Bottom of the lowest band, from local energies, in an orthorhombic lattice with space group Pma2

A particle in the infinite continuum has H = −∇² + V, where

V = 0.8 C₁ − C₂ + 0.8 C₃ + 0.6 C₄
C₁ = cos y
C₂ = cos z
C₃ = sin x sin y
C₄ = cos y sin z

The coordinates are the phases bᵢ·r of the cell's reciprocal basis, so ∇² = ∂x² + 0.75∂y² + 1.25∂z², with energies in units of ħ²b₁²/2m. Reciprocal vectors G = (h, j, l) have integer entries, and |G|² = h² + 0.75j² + 1.25l². Bound the least energy E₀, which is measured from V's mean.

Bounds are rounded outwards (lower ones down, upper ones up). Percentages come from the printed numbers.

Term by term V ≥ −(0.8×1 + 1×1 + 0.8×1 + 0.6×1) = −3.2, and subdividing the cell proves V ≥ v = −2.23. To improve on E₀ ≥ −2.23, write H = (∇ + ∇S)†·(∇ + ∇S) + ε, with S real and periodic. Here ε = V + ∇²S − |∇S|² is the local energy of exp(−S). The first term is nonnegative and annihilates exp(−S), so min ε ≤ E₀ ≤ max ε (Barta).

Build S from C₁, C₂, C₃ and C₄. Each symmetrized wave C below has −∇²C = tC, so its coefficient in ∇Cᵢ·∇Cⱼ is that in CᵢCⱼ times (tᵢ + tⱼ − t)/2.

wave | t | size at most
C₁ | 0.75 | 1
C₂ | 1.25 | 1
C₃ | 1.75 | 1
C₄ | 2 | 1
C₅ = sin z | 1.25 | 1
C₆ = cos y cos z | 2 | 1
C₇ = sin x sin y cos z | 3 | 1
C₈ = cos 2y | 3 | 1
C₉ = cos 2x | 4 | 1
C₁₀ = sin x sin 2y | 4 | 1
C₁₁ = cos 2y sin z | 4.25 | 1
C₁₂ = cos 2z | 5 | 1
C₁₃ = sin x sin 2y sin z | 5.25 | 1
C₁₄ = cos y sin 2z | 5.75 | 1
C₁₅ = cos 2x cos 2y | 7 | 1
C₁₆ = cos 2y cos 2z | 8 | 1

C₁² = 1/2 + (1/2) C₈, so |∇C₁|² = 3/8 − (3/8) C₈
C₁C₂ = C₆, so ∇C₁·∇C₂ = 0
C₁C₃ = (1/2) C₁₀, so ∇C₁·∇C₃ = −(3/8) C₁₀
C₁C₄ = (1/2) C₅ + (1/2) C₁₁, so ∇C₁·∇C₄ = (3/8) C₅ − (3/8) C₁₁
C₂² = 1/2 + (1/2) C₁₂, so |∇C₂|² = 5/8 − (5/8) C₁₂
C₂C₃ = C₇, so ∇C₂·∇C₃ = 0
C₂C₄ = (1/2) C₁₄, so ∇C₂·∇C₄ = −(5/8) C₁₄
C₃² = 1/4 − (1/4) C₈ − (1/4) C₉ + (1/4) C₁₅, so |∇C₃|² = 7/16 − (1/16) C₈ + (1/16) C₉ − (7/16) C₁₅
C₃C₄ = (1/2) C₁₃, so ∇C₃·∇C₄ = −(3/8) C₁₃
C₄² = 1/4 + (1/4) C₈ − (1/4) C₁₂ − (1/4) C₁₆, so |∇C₄|² = 1/2 + (1/8) C₈ + (1/8) C₁₂ + (1/2) C₁₆

For S = s₁C₁ + s₂C₂ + s₃C₃ + s₄C₄, ε has mean −0.375 s₁² − 0.625 s₂² − 0.4375 s₃² − 0.5 s₄², and its terms include C₁ times 0.8 − 0.75 s₁, C₂ times −1 − 1.25 s₂, C₃ times 0.8 − 1.75 s₃ and C₄ times 0.6 − 2 s₄.

The coefficients 16/15, −0.8, 16/35 and 0.3 would make ∇²S cancel V. Tuned for a term-by-term estimate, S = −0.35 C₂ + 0.45 C₃ + 0.3 C₄ gives
ε = −0.21015625 + 0.8 C₁ − 0.5625 C₂ + 0.0125 C₃ + 0.00140625 C₈ − 0.01265625 C₉ + 0.0653125 C₁₂ + 0.10125 C₁₃ − 0.13125 C₁₄ + 0.08859375 C₁₅ − 0.045 C₁₆.
The waves add up to at most 1.8205 in size, so E₀ ≥ −2.031.

Tuned for the true minimum, S = 0.5 C₁ − 0.47 C₂ + 0.33 C₃ + 0.22 C₄ gives
ε = −0.30365625 + 0.425 C₁ − 0.4125 C₂ + 0.2225 C₃ + 0.16 C₄ − 0.0825 C₅ + 0.09450625 C₈ − 0.00680625 C₉ + 0.12375 C₁₀ + 0.0825 C₁₁ + 0.1320125 C₁₂ + 0.05445 C₁₃ − 0.12925 C₁₄ + 0.04764375 C₁₅ − 0.0242 C₁₆.
At (π/2, π, 0), ε ≈ −0.980, and subdivision proves −1.013 ≤ ε ≤ 0.92 everywhere.

Since min ε is concave in S, it can be maximized numerically, and then proved by subdivision. The listed waves join S in order of their terms' sizes in the last ε above. The shortfall is measured from the upper end of −0.7513 ≤ E₀ ≤ −0.7512, which Ritz's method and a Schur complement give in 616 fully symmetric functions (the ground state is positive, so it has that symmetry).

waves in S | rounded coefficients of C₁, C₂, C₃, C₄ | E₀ ≥ | relative shortfall | time
C₁, C₂, C₃ and C₄ | 0.49, −0.46, 0.32, 0.21 | −1.011 | 35% | 74 ms
+ C₁₂, C₁₄ | 0.55, −0.58, 0.32, 0.20 | −0.955 | 27% | 0.1 s
+ C₅, C₈, C₁₀ | 0.67, −0.59, 0.36, 0.17 | −0.877 | 17% | 0.2 s
+ C₆, C₇, C₉, C₁₁, C₁₃, C₁₅, C₁₆ | 0.69, −0.58, 0.38, 0.24 | −0.822 | 9.4% | 1.1 s
+ 16 more from the previous row's ε | 0.76, −0.62, 0.40, 0.26 | −0.787 | 4.8% | 1.0 s

Second-order perturbation theory gives −0.8²×(1/2)/0.75 − 1²×(1/2)/1.25 − 0.8²×(1/4)/1.75 − 0.6²×(1/4)/2 ≈ −0.9631, which is provably too low, by about 28% of |E₀|.

Scale V by λ, and compare the first row's bound and relative shortfall with those of the Schur complement on the 7 functions of least t, which lowers λV among the rest to a floor proved afresh for each λ. Barta's bounds use the unrounded coefficients.

λ | E₀ at most | floor of λV | rounded coefficients in S | Barta | Schur
0.25 | −0.058866 | −0.558 | 0.20, −0.17, 0.10, 0.073 | −0.1181 (101%) | −0.058950 (0.14%)
1 | −0.7512 | −2.23 | 0.49, −0.46, 0.32, 0.21 | −1.011 (35%) | −0.798 (6.2%)
4 | −5.45 | −8.92 | 1.1, −1.0, 0.84, 0.51 | −6.01 (10%) | −7.76 (42%)
16 | −28.0 | −35.7 | 2.2, −2.2, 1.9, 1.1 | −29.4 (5.0%) | −39.7 (42%)

Barta's bound is the higher only at λ = 4 and 16.